Saturation field of competing exchange on a six-coordinated tetragonal net, J = (−2, 1, 1)

Spins 1/2 sit on an infinite six-coordinated tetragonal net. Its 3D cell has four sites (A1 to A4), and A4(0,0,1) is A4 shifted by (0,0,1) cells. Each cell's twelve bonds form three symmetry classes:
class 1, J₁ = −2: A1–A4, A1–A4(0,0,1), A2–A3, A2–A3(0,0,1) (making chains)
class 2, J₂ = 1: A1–A2, A1–A3(−1,0,1), A2–A4(0,−1,0), A3–A4(1,−1,0) (making chains)
class 3, J₃ = 1: A1–A1(1,0,0), A2–A2(0,1,0), A3–A3(0,1,0), A4–A4(1,0,0) (making chains)
H = Σ J Sᵢ·Sⱼ − h Σ Sᶻᵢ counts each bond once, with ħ = 1. Bound h*, the least h at which the fully polarized state is a ground state.

Bounds are rounded outwards (lower ones down, upper ones up). Gaps come from the printed bounds.

Let p₁, p₂, p₃ average the singlet projector Π = 1/4 − S·S by class, and n average ν = 1/2 − Sᶻ. A cell's energy exceeds the polarized state's by 8p₁ − 4p₂ − 4p₃ + 4hn. Since 0 ≤ Πᵢⱼ ≤ νᵢ + νⱼ, and the antiferromagnetic couplings sum to 4 at A1, h* ≤ 4.

Give a magnon, or one flipped spin, the amplitudes u = −1, 6, 6, 1 on A1, A2, A3, A4, changing sign with each step along the second axis. A bond's Π is then (Δu)²/2, and by class Σ(Δu)² is 2 × 2² = 8, 4 × 7² = 196 and 2 × 12² = 288. So h* ≥ (−2 × 8 + 196 + 288)/(2 × 74) = 117/37 > 3.162.

A search for compact bound states of two, three or four magnons found none that beats one magnon.

Spread the coefficients of 8p₁ − 4p₂ − 4p₃ + 4hn over a cluster to make an operator W, perhaps with added terms whose weights cancel over equivalent places. If W ≥ 0, then summing its symmetry copies shows that no state lies below the polarized one, so h* ≤ h. Here are two of 24 clusters tried with tuned weights, each the best trade-off of bound and simplicity in its size range:
I, a class-2 bond with four of its ten neighbours: A1, A2, A4, A3(0,0,1), A1(1,0,0), A2(0,1,0)
II, a square with four of its 16 neighbours: A1, A2, A2(0,1,0), A4, A1(1,0,0), A4(1,0,0), A3(0,1,0), A3(0,0,1)
The table has the best h at which a search by Newton's method certified each, to 0.001, with the number of free weights in brackets.
cluster | sites | equal weights | tuned weights | added pair terms | added three-site terms | gap relative to 3.162 | seconds
I | 6 | 3.773 | 3.183 (3) | 3.183 (7) | 3.183 (15) | 0.66% | 0.9
II | 8 | 3.814 | 3.163 (7) | 3.163 (21) | 3.163 (61) | 0.032% | 0.8

At h = 3.17, number the sites of II from 1 to 8 and share out these weights evenly:
Π, class 1, total 8: 2.22 over 1–4; 4.78 over 2–8, 3–7; 1 over 5–6
Π, class 2, total −4: −2.41 over 1–2, 3–4; −1.59 over 5–8, 6–7
Π, class 3, total −4: −2.78 over 1–5, 4–6; −1.22 over 2–3
ν, total 12.68: 4.19 over 1, 4; 3.85 over 2, 3; 3.71 over 5, 6; 0.93 over 7, 8
With 1 to 6 flipped spins, W's lowest levels are 0.0039, 0.18, 0.55, 1.5, 2.8, 5.0, and no other sector of flipped spins goes below the least of them. Interval Cholesky factorization proves W ≥ 0.0038 outside the polarized state, where it vanishes, so h* ≤ 3.17. The table's 3.163 comes from a separate certificate at that h, with the weights tuned to seven decimals.

The best upper bound is the table's entry for II with tuned weights, whose certificate isn't printed. So 3.162 ≤ h* ≤ 3.163. The two sides are only 0.001 apart.